A ground-state bootstrap for a spin-½ chain with XXZ, ZX and X terms

Each site n ∈ ℤ has a spin ½, with Pauli matrices Xₙ, Yₙ, Zₙ, and

H = Σₙ [XₙXₙ₊₁Zₙ₊₂ − 2 ZₙXₙ₊₁ − 1.5 Xₙ].

Without a trial state, bound ⟨XₙXₙ₊₂⟩ and the energy per site, e, in every translation-invariant ground state.

Bounds are rounded outwards (lower ones down, upper ones up). Widths and percentages come from the printed bounds.

A ground state is stationary and no local operator A can lower its energy, so ⟨[H, A]⟩ = 0 and ⟨A†[H, A]⟩ ≥ 0. Here

[H, Xₙ] = 2i(−2YₙXₙ₊₁ + Xₙ₋₂Xₙ₋₁Yₙ),
[H, Yₙ] = 2i(−1.5Zₙ − 2Zₙ₋₁Zₙ + 2XₙXₙ₊₁ − Xₙ₋₂Xₙ₋₁Xₙ + Xₙ₋₁ZₙZₙ₊₁ + ZₙXₙ₊₁Zₙ₊₂),
[H, Zₙ] = 2i(1.5Yₙ + 2Zₙ₋₁Yₙ − Xₙ₋₁YₙZₙ₊₁ − YₙXₙ₊₁Zₙ₊₂).

A semidefinite program over locally translation-invariant density matrices on four spins gives only ⟨XₙXₙ₊₂⟩ ≥ −1. Each line adds one equation, or the real part of one inequality, rescaled and with its strings translated to the origin. It was picked for its gain and brevity, from up to 12 violated ones tried at that step. Its value at the previous optimum and the program's new bound follow.
- A = 2X₁ + 2iY₁X₂ − iZ₁Y₂: ⟨9X₁ + 6Z₁ − 8X₁Z₂ + 8Y₁Y₂ + 38Z₁X₂ + 8X₁X₃ + 8Z₁Z₃ − 13X₁X₂Z₃ + 8X₁X₂X₄⟩ ≥ 16 (was −8.00), and now ⟨XₙXₙ₊₂⟩ ≥ −0.756.
- A = Y₁X₂: ⟨4X₁ − 3Z₁X₂ + 2Z₁Z₃ − 4Y₁Y₂X₃ − 4Z₁Z₂X₃ − 2X₁X₂X₃X₄⟩ = 0 (was −3.82), and now ⟨XₙXₙ₊₂⟩ ≥ −0.685.
- A = 2X₁ + iY₁X₂: ⟨3X₁ + 28Z₁X₂ − 12X₁X₂Z₃ + 8X₁X₂X₄⟩ ≥ 16 (was 13.64), and now ⟨XₙXₙ₊₂⟩ ≥ −0.662.
- A = X₁Y₂: ⟨3X₁Z₂ − 2Z₁Z₂ + 2X₁X₃ − 4X₁X₂X₃ − 2X₁X₂Y₃Y₄ − 2X₁Z₂X₃Z₄⟩ = 0 (was −2.23), and now ⟨XₙXₙ₊₂⟩ ≥ −0.604.

Starting afresh from ⟨XₙXₙ₊₂⟩ ≤ 1:
- A = 2X₁ + 2iY₁X₂ + iZ₁Y₂: ⟨9X₁ − 6Z₁ + 8X₁Z₂ − 8Y₁Y₂ + 38Z₁X₂ − 8X₁X₃ − 8Z₁Z₃ − 13X₁X₂Z₃ + 8X₁X₂X₄⟩ ≥ 16 (was −8.00), and now ⟨XₙXₙ₊₂⟩ ≤ 0.882.
- A = Y₁X₂: ⟨4X₁ − 3Z₁X₂ + 2Z₁Z₃ − 4Y₁Y₂X₃ − 4Z₁Z₂X₃ − 2X₁X₂X₃X₄⟩ = 0 (was 0.98), and now ⟨XₙXₙ₊₂⟩ ≤ 0.845.
- A = 2X₁ + iY₁X₂: ⟨3X₁ + 28Z₁X₂ − 12X₁X₂Z₃ + 8X₁X₂X₄⟩ ≥ 16 (was 13.57), and now ⟨XₙXₙ₊₂⟩ ≤ 0.824.
- A = Y₁Z₂: ⟨2X₁Z₂ + 3Y₁Y₂ − 3Z₁Z₂ − 4Z₁Z₂Z₃ − 2X₁X₂X₃Z₄ − 2Y₁Y₂X₃Z₄⟩ = 0 (was 0.61), and now ⟨XₙXₙ₊₂⟩ ≤ 0.817.

Starting afresh from e ≤ 2.711:
- A = 2Y₂ − iX₁X₂ + 2iZ₁Z₂: ⟨11X₁ − 6Z₁ + 4X₁Z₂ − 4Y₁Y₂ + 18Z₁X₂ − 4X₁X₃ − 11X₁X₂Z₃ + 4X₁Y₂Y₃ − 2X₁Z₂X₃ + 4Z₁X₃Z₄⟩ ≥ 8 (was −35.44), and now e ≤ 0.147.
- A = 2X₁ + iY₁X₂: ⟨3X₁ + 28Z₁X₂ − 12X₁X₂Z₃ + 8X₁X₂X₄⟩ ≥ 16 (was 0.31), and now e ≤ −0.349.
- A = 2X₁Z₂ + iY₁Z₂ + iZ₁Y₂: ⟨22X₁ + 4X₁X₂ − Z₁X₂ + 4Z₁X₃ − 2Z₁Z₃ − 16X₁X₂Z₃ − 4Y₁Y₂X₃ − 4Z₁Z₂X₃ − 2X₁X₃Z₄ + 2X₁X₂X₃X₄ + 4Z₁X₂X₃Z₄⟩ ≥ 0 (was −7.37), and now e ≤ −0.395.

The state may be averaged over complex conjugation and over the Pauli strings that commute with H, which settles many equations. With the remaining ones that fit the window (for single strings A within it), and the inequalities of all A on k adjacent spins, the bounds are as follows. Widths are those of e, relative to the estimate |e| ≈ 2.14773 from the trial state below.

spins | k | equations | ⟨XₙXₙ₊₂⟩ | e | width / |e| | time
3 | 1 | 1 | −0.899 to 0.972 | −2.408 to 0.180 | 120% | 0.07 s
4 | 2 | 6 | −0.374 to 0.691 | −2.266 to −1.374 | 42% | 0.09 s
5 | 3 | 28 | −0.199 to 0.486 | −2.2127 to −1.878 | 16% | 1 s
6 | 3 | 121 | −0.153 to 0.429 | −2.2127 to −1.891 | 15% | 33 s

A matrix-product state of bond dimension 32 has ⟨XₙXₙ₊₂⟩ = 0.0988 and proves e ≤ −2.14773. On five spins:

conditions | ⟨XₙXₙ₊₂⟩
equations only | −0.688 to 0.793
equations, k = 1 | −0.554 to 0.766
equations, k = 2 | −0.281 to 0.626
equations, k = 3 | −0.199 to 0.486
e ≤ −2.14773 only | −0.173 to 0.315
equations, k = 3, e ≤ −2.14773 | −0.081 to 0.280

The interval from commutators, of width 0.685, is 1.4 times wider than the one from the trial energy, of width 0.488. On five spins positivity alone gives e ≥ −2.2184, and commutators raise that to −2.2127, closing about 8% of its gap to −2.14773. Without a trial state, the best bounds are −0.153 ≤ ⟨XₙXₙ₊₂⟩ ≤ 0.429 and −2.2127 ≤ e ≤ −1.891. They come from the first table's row for six spins. The programs' certificates are not printed.